Lehmann's bounds on three ¹Σg⁺ levels of Li₂H⁵⁺ (line, R = 2 bohr)

Two electrons move in the continuum around fixed nuclei: Li(1), H and Li(2) lie on a line in that order, with spacing R, where R = 2. In atomic units Ĥ = h₁ + h₂ + 1/r₁₂, with h = −∇²/2 − 3/r_Li(1) − 1/r_H − 3/r_Li(2). Energies omit the nuclear repulsion, 2·3/2 + 9/4 = 5.25. The point group is D∞h, of whose rotations about the z axis only multiples of 45° are used to sort the states. In the sector ¹Σg⁺ (totally symmetric), the levels are E₀ ≤ E₁ ≤ …, with each multiplet counted once. Enclose the lowest few together.

Energy bounds are rounded outwards (lower ones and ρ down, upper ones up), and certified gaps are rounded up. Heights above E₀ and their percentages come from the printed bounds.

The states of h below −1.11 are counted by the eigenvalues above 1 of its Birman–Schwinger kernel. Expanding that in 1950 Sturmians, with a bound on the rest, shows that eigenvalue number 30 is at most 0.983, so there are only 29: 6×σg + 5×σu + 3×πu + 3×πg + δg + δu + φu. Gaussian orbitals |i⟩ approximate those, and 2×σg + πu + πg + 2×σu more allow for correlation. Bounds on their residuals prove h ≥ Σ eᵢ|i⟩⟨i| − 1.11(1 − P), where P projects on all 37. These are the main ones used below, with their radius about the centre of charge, their mean inverse distance from each kind of centre (which shows where they sit) and their e:

orbital | √⟨r²⟩ | ⟨1/r_Li(1)⟩ | ⟨1/r_H⟩ | e
1σg | 2.06 | 1.62 | 0.51 | −5.759
1σu | 2.06 | 1.62 | 0.51 | −5.757
2σg | 1.22 | 0.55 | 1.30 | −3.297
2σu | 1.8 | 0.65 | 0.70 | −2.383
3σg | 3.0 | 0.49 | 0.41 | −2.108
3σu | 3.2 | 0.52 | 0.35 | −2.062
4σg | 2.9 | 0.43 | 0.66 | −1.770

Without repulsion a configuration has its bare energy, the sum of its e. A state with an electron outside P is only known to lie above −5.759 − 1.11 = −6.869, a ceiling on every bound from these orbitals. Bazley's projection restores part of the repulsion: by Cauchy–Schwarz, 1/r₁₂ is at least the operator that is (Q r₁₂ Q)⁻¹ on a set Q of configurations and 0 elsewhere, so that replacement lowers every level.

Alone in Q, a configuration is lifted by 1/⟨r₁₂⟩, which is less than its true ⟨1/r₁₂⟩, while the others stay at their bare energies. The lowest few are:

sector | configuration | bare | ⟨r₁₂⟩ | bare + 1/⟨r₁₂⟩ | ⟨1/r₁₂⟩
¹Σg⁺ | (1σg)² | −5.759 − 5.759 = −11.518 | 2.367 | −11.10 | 1.06
¹Σg⁺ | (1σu)² | −5.757 − 5.757 = −11.514 | 2.369 | −11.09 | 1.06
¹Σg⁺ | 1σg 2σg | −5.759 − 3.297 = −9.056 | 2.241 | −8.61 | 0.554
¹Σg⁺ | 1σu 2σu | −5.757 − 2.383 = −8.140 | 2.428 | −7.73 | 0.646
¹Σg⁺ | 1σg 3σg | −5.759 − 2.108 = −7.867 | 3.263 | −7.56 | 0.475
¹Σg⁺ | 1σu 3σu | −5.757 − 2.062 = −7.819 | 3.341 | −7.52 | 0.499
¹Σg⁺ | 1σg 4σg | −5.759 − 1.770 = −7.529 | 3.182 | −7.21 | 0.433

That projection supplies a ρ ≤ Eₙ. Take the lowest n Ritz functions ψ of K correlated Gaussians, with upper bounds λ and residuals r = (Ĥ − λ)ψ. If their matrix of (Ĥ − x)(Ĥ − ρ) has k negative eigenvalues, then at least k levels lie between x and ρ, so Eₙ₋ₖ > x. That is Lehmann's bound. Even with half its kinetic energy, h is certified to stay above −12.9. So with T the electrons' kinetic energy and any s > 0, Ĥ + c ≥ (T + s)/2 for c = 25.8 + s/2. Dividing the product by Ĥ + c gives a weighted bound, in which (ρ + c)μ takes the place of ‖r‖² when x is near λ, for a certified μ ≥ 2⟨r|(T + s)⁻¹|r⟩. For comparison, "one by one" estimates the gap from applying that to single functions from the top down, each taking as its ρ the better of the result for the level above and Bazley's bound on it.

¹Σg⁺ has 8·9/2 (σg⊗σg) + 7·8/2 (σu⊗σu) + 4·5/2 (πu⊗πu) + 4·5/2 (πg⊗πg) + 1·2/2 (δg⊗δg) + 1·2/2 (δu⊗δu) + 1·2/2 (φu⊗φu) = 87 configurations. With Q made from the lowest orbitals:

orbitals | size of Q | E₀ ≥ | E₁ ≥ | E₂ ≥ | E₃ ≥
1 | 1 | −11.514 | −11.096 | −9.056 | −8.140
2 | 2 | −11.267 | −10.152 | −9.056 | −8.140
3 | 4 | −11.266 | −10.144 | −8.598 | −8.140
5 | 5 | −11.266 | −10.143 | −8.598 | −8.140
8 | 8 | −11.265 | −10.128 | −8.575 | −7.867
11 | 18 | −11.264 | −10.103 | −8.573 | −7.651
18 | 29 | −11.264 | −10.093 | −8.571 | −7.634
29 | 51 | −11.264 | −10.085 | −8.568 | −7.631
33 | 70 | −11.264 | −10.052 | −8.565 | −7.629
37 | 87 | −11.263 | −9.962 | −8.560 | −7.628

Take n = 3, ρ = −7.628, s = 10 and c = 30.8. In brackets is each Ritz value's gap to its weighted lower bound, with both rounded outwards:

K | λ₀ | λ₁ | λ₂ | seconds
12 | −11.216 (0.601) | −9.730 (1.561) | −8.480 (2.237) | 0.2
24 | −11.250 (0.118) | −9.795 (0.229) | −8.531 (0.505) | 0.5
48 | −11.2585 (0.0076) | −9.803 (0.031) | −8.542 (0.090) | 2.1
96 | −11.25897 (0.00099) | −9.8046 (0.0022) | −8.5439 (0.0090) | 7.1
192 | −11.259031 (0.000077) | −9.80473 (0.00031) | −8.54410 (0.00089) | 25
384 | −11.259035 (0.000012) | −9.804745 (0.000041) | −8.54411 (0.00015) | 92

At K = 384, the certified gaps compare with the estimates from the matrix's diagonal alone:

level | ‖r‖²/(ρ − λ) | unweighted gap | μ(ρ + c)/(ρ − λ) | weighted gap | one by one
E₀ | 0.573/3.631035 ≈ 0.16 | 0.16 | 1.74×10⁻⁶·23.172/3.631035 ≈ 1.1×10⁻⁵ | 0.000012 | 2.5×10⁻⁵
E₁ | 0.446/2.176745 ≈ 0.20 | 0.21 | 3.73×10⁻⁶·23.172/2.176745 ≈ 4.0×10⁻⁵ | 0.000041 | 6.6×10⁻⁵
E₂ | 0.384/0.91611 ≈ 0.42 | 0.42 | 5.59×10⁻⁶·23.172/0.91611 ≈ 0.00014 | 0.00015 | 0.00014

level | leading configurations (uncertified) | best enclosure | height above E₀
E₀ | (1σg)² 50%, (1σu)² 49% | [−11.259047, −11.259035] | —
E₁ | (1σu)² 48%, (1σg)² 47% | [−9.804786, −9.804745] | [1.454249, 1.454302] (±0.0018%)
E₂ | 1σg 2σg 94% | [−8.54426, −8.54411] | [2.714775, 2.714937] (±0.0030%)